The Neumann gap of a nonomino

· A B · ·
· C · · ·
D E F G H
· I · · ·

With ∂ψ/∂n = 0 on the boundary of these 9 unit squares, the continuum −∇² has λ₁ = 0. Bound λ₂. Does the Payne–Weinberger bound for convex regions survive?

Bounds are rounded outwards (lower ones down, upper ones up). Widths and ratios come from the printed bounds.

Let m be the mean of ψ on a square. Over adjacent pairs, Σ(m − m′)² ≤ ∫|∇ψ|², and the variance within the squares is at most ∫|∇ψ|²/π². Adding the variances between and within them gives 1/λ₂ ≤ 1/a + 1/π², where a is the gap of the squares' graph Laplacian.

The graph is a tree. Join every pair of squares by its path. By Cauchy–Schwarz, 9/a is at most the largest total length of the paths through one link.

link | smaller side | sizes | each side's summed distances to it | total length
CE | ABC | 3, 6 | 3, 8 | 3×6 + 6×3 + 3×8 = 60
EF | FGH | 3, 6 | 3, 8 | 3×6 + 6×3 + 3×8 = 60
AC | AB | 2, 7 | 1, 14 | 2×7 + 7×1 + 2×14 = 49
FG | GH | 2, 7 | 1, 14 | 2×7 + 7×1 + 2×14 = 49
AB | B | 1, 8 | 0, 21 | 8 + 21 = 29
GH | H | 1, 8 | 0, 21 | 8 + 21 = 29
DE | D | 1, 8 | 0, 13 | 8 + 13 = 21
EI | I | 1, 8 | 0, 13 | 8 + 13 = 21

So a ≥ 3/20 and λ₂ ≥ 0.147. The Laplacian has the diagonal (2, 1, 2, 1, 4, 2, 2, 1, 1). With 0.198 taken off it, the pivots are 1.80, 0.247, 0.00058, 0.802, −1726, 1.80, 1.25, 0.00023, 0.802. Only E's is negative, so a > 0.198 and λ₂ ≥ 0.194. From above, try a bilinear ψ with these corner values:

  · −16 −17 −18   ·   ·
  · −12 −14 −18   ·   ·
 −4  −5  −1  12  21  24
 −4  −2   2  12  21  24
  ·   0   0   ·   ·   ·

Summed from A to I, ∫|∇ψ|² = (88 + 60 + 642 + 24 + 150 + 816 + 486 + 54 + 40)/6 = 1180/3, ∫ψ² = (7876 + 10128 + 2616 + 516 + 156 + 1812 + 10044 + 18252 + 16)/36 = 12854/9 and ∫ψ = 1/2. Without its mean, ψ gives λ₂ ≤ 0.276. On triangles of diameter h, Crouzeix–Raviart elements with Liu's correction, and conforming linear ones, give these lower and upper bounds:

h | edges | lower | upper | width/upper | time
1 | 64 | 0.219 | 0.278 | 21% | 10 ms
1/2 | 236 | 0.234 | 0.258 | 9.3% | 30 ms
1/4 | 904 | 0.2410 | 0.2500 | 3.6% | 40 ms
1/8 | 3536 | 0.2436 | 0.2472 | 1.5% | 0.2 s (also bounding λ₃ to λ₆)

The farthest corners are 5 apart across and 1 in height. For a convex region, Payne and Weinberger would give λ₂ ≥ π²/26 ≥ 0.3796. Here that is false: it is 1.54 times the upper bound 0.2472, and the bilinear trial state already refutes it.